Matching powers in a factorization for a sech-type well in three-dimensional hyperbolic space

(a) A particle in three-dimensional hyperbolic space of curvature −1 has H = −∇² + V with V = −18 sech²r + 14 sech⁴r − (15/2) sech⁶r + (5/4) sech⁸r − (1/4) sech¹⁰r (ħ²/2m = 1), where r is the distance from a fixed point. E₀ is its lowest energy. Choose the factorization so as to cancel as much of V as possible. Does it give E₀ exactly?
(b) As in (a), with V = −24 sech²r + 26 sech⁴r − (23/2) sech⁶r + (9/4) sech⁸r − (1/4) sech¹⁰r.
(c) As in (a), with V = −30 sech²r + 40 sech⁴r − (35/2) sech⁶r + (13/4) sech⁸r − (1/4) sech¹⁰r.

Bounds are rounded outwards (lower ones down, upper ones up). Percentages come from the rounded numbers as printed.

(a) The ground state has no node, so work among radial states. Here ∇²ψ = ψ″ + 2ψ′ coth r, with weight sinh²r. Put y = sech²r ∈ (0, 1], so that y′ = −2y tanh r, tanh²r = 1 − y and V = −18y + 14y² − 15y³/2 + 5y⁴/4 − y⁵/4.

For real W(r), integrating ‖ψ′ + Wψ‖² by parts gives H = A†A + U, with A = d/dr + W and U = V + div W − W², where div W = W′ + 2W coth r. As A†A ≥ 0, E₀ ≥ inf U, and a number lies under U if the difference can be written with no negative term. Take W = (k + by + ay²) tanh r, and cancel the coefficients in U of
  y⁵: a² − 1/4 = 0, take a = 1/2
  y⁴: −a² + 2ab + 5/4 = b + 1 = 0, so b = −1
  y³: −2ab + 2ak + b² + 5a − 15/2 = k − 3 = 0, so k = 3

With W = (3 − y + y²/2) tanh r,
  div W = 6 + 3y − 4y² + 5y³/2 and W² = 9 − 15y + 10y² − 5y³ + 5y⁴/4 − y⁵/4
  U = −3
is constant. A annihilates χ = exp(−∫W), and W → 3 as r → ∞, so χ is normalizable. So E₀ = −3 exactly.

For comparison: take ψ = φ = (sech r)^(11/4), so that ψ′/φ = −(11/4) tanh r. Averaging over the normalized φ², ⟨yⁿ⁺¹⟩/⟨yⁿ⟩ = (4n + 7)/(4n + 13), so ⟨y⟩ = 7/13, ⟨y²⟩ = 77/221, ⟨y³⟩ = 55/221, ⟨y⁴⟩ = 209/1105 and ⟨y⁵⟩ = 4807/32045. Then
  kinetic = ⟨121/16 − 121y/16⟩ = 121/16 − 847/208 = 363/104
  potential = ⟨−18y + 14y² − 15y³/2 + 5y⁴/4 − y⁵/4⟩ = −126/13 + 1078/221 − 825/442 + 209/884 − 4807/128180 = −207718/32045
and E₀ ≤ 363/104 − 207718/32045 < −2.9916. That is too high by 0.21% of the binding energy (4.00 below the continuum at 1).

(b) Put y = sech²r ∈ (0, 1], so that y′ = −2y tanh r, tanh²r = 1 − y and V = −24y + 26y² − 23y³/2 + 9y⁴/4 − y⁵/4.

Take W = (k + by + ay²) tanh r, and cancel the coefficients in U of
  y⁵: a² − 1/4 = 0, take a = 1/2
  y⁴: −a² + 2ab + 9/4 = b + 2 = 0, so b = −2
  y³: −2ab + 2ak + b² + 5a − 23/2 = k − 3 = 0, so k = 3

With W = (3 − 2y + y²/2) tanh r,
  div W = 6 + 3y − 7y² + 5y³/2 and W² = 9 − 21y + 19y² − 9y³ + 9y⁴/4 − y⁵/4
  U = −3
is constant. A annihilates χ = exp(−∫W), and W → 3 as r → ∞, so χ is normalizable. So E₀ = −3 exactly.

For comparison: take ψ = φ = (sech r)^(5/2), so that ψ′/φ = −(5/2) tanh r. Averaging over the normalized φ², ⟨yⁿ⁺¹⟩/⟨yⁿ⟩ = (2n + 3)/(2(n + 3)), so ⟨y⟩ = 1/2, ⟨y²⟩ = 5/16, ⟨y³⟩ = 7/32, ⟨y⁴⟩ = 21/128 and ⟨y⁵⟩ = 33/256. Then
  kinetic = ⟨25/4 − 25y/4⟩ = 25/4 − 25/8 = 25/8
  potential = ⟨−24y + 26y² − 23y³/2 + 9y⁴/4 − y⁵/4⟩ = −12 + 65/8 − 161/64 + 189/512 − 33/1024 = −6199/1024
and E₀ ≤ 25/8 − 6199/1024 = −2999/1024 < −2.928. That is too high by 1.8% of the binding energy (4.00 below the continuum at 1).

(c) Put y = sech²r ∈ (0, 1], so that y′ = −2y tanh r, tanh²r = 1 − y and V = −30y + 40y² − 35y³/2 + 13y⁴/4 − y⁵/4.

Take W = (k + by + ay²) tanh r, and cancel the coefficients in U of
  y⁵: a² − 1/4 = 0, take a = 1/2
  y⁴: −a² + 2ab + 13/4 = b + 3 = 0, so b = −3
  y³: −2ab + 2ak + b² + 5a − 35/2 = k − 3 = 0, so k = 3

With W = (3 − 3y + y²/2) tanh r,
  div W = 6 + 3y − 10y² + 5y³/2 and W² = 9 − 27y + 30y² − 15y³ + 13y⁴/4 − y⁵/4
  U = −3
is constant. A annihilates χ = exp(−∫W), and W → 3 as r → ∞, so χ is normalizable. So E₀ = −3 exactly.

For comparison: take ψ = (1 − y/2)φ with φ = (sech r)^(5/2), so that ψ′/φ = (9y/4 − 5/2) tanh r. Averaging over the normalized φ², ⟨yⁿ⁺¹⟩/⟨yⁿ⟩ = (2n + 3)/(2(n + 3)), so ⟨y⟩ = 1/2, ⟨y²⟩ = 5/16, ⟨y³⟩ = 7/32, ⟨y⁴⟩ = 21/128, ⟨y⁵⟩ = 33/256, ⟨y⁶⟩ = 429/4096 and ⟨y⁷⟩ = 715/8192. Then
  norm = ⟨1 − y + y²/4⟩ = 1 − 1/2 + 5/64 = 37/64
  kinetic = ⟨25/4 − 35y/2 + 261y²/16 − 81y³/16⟩ = 25/4 − 35/4 + 1305/256 − 567/512 = 763/512
  potential = ⟨−30y + 70y² − 65y³ + 123y⁴/4 − 63y⁵/8 + 17y⁶/16 − y⁷/16⟩ = −15 + 175/8 − 455/32 + 2583/512 − 2079/2048 + 7293/65536 − 715/131072 = −420497/131072
and E₀ ≤ (763/512 − 420497/131072)/(37/64) < −2.9715. That is too high by 0.71% of the binding energy (4.00 below the continuum at 1).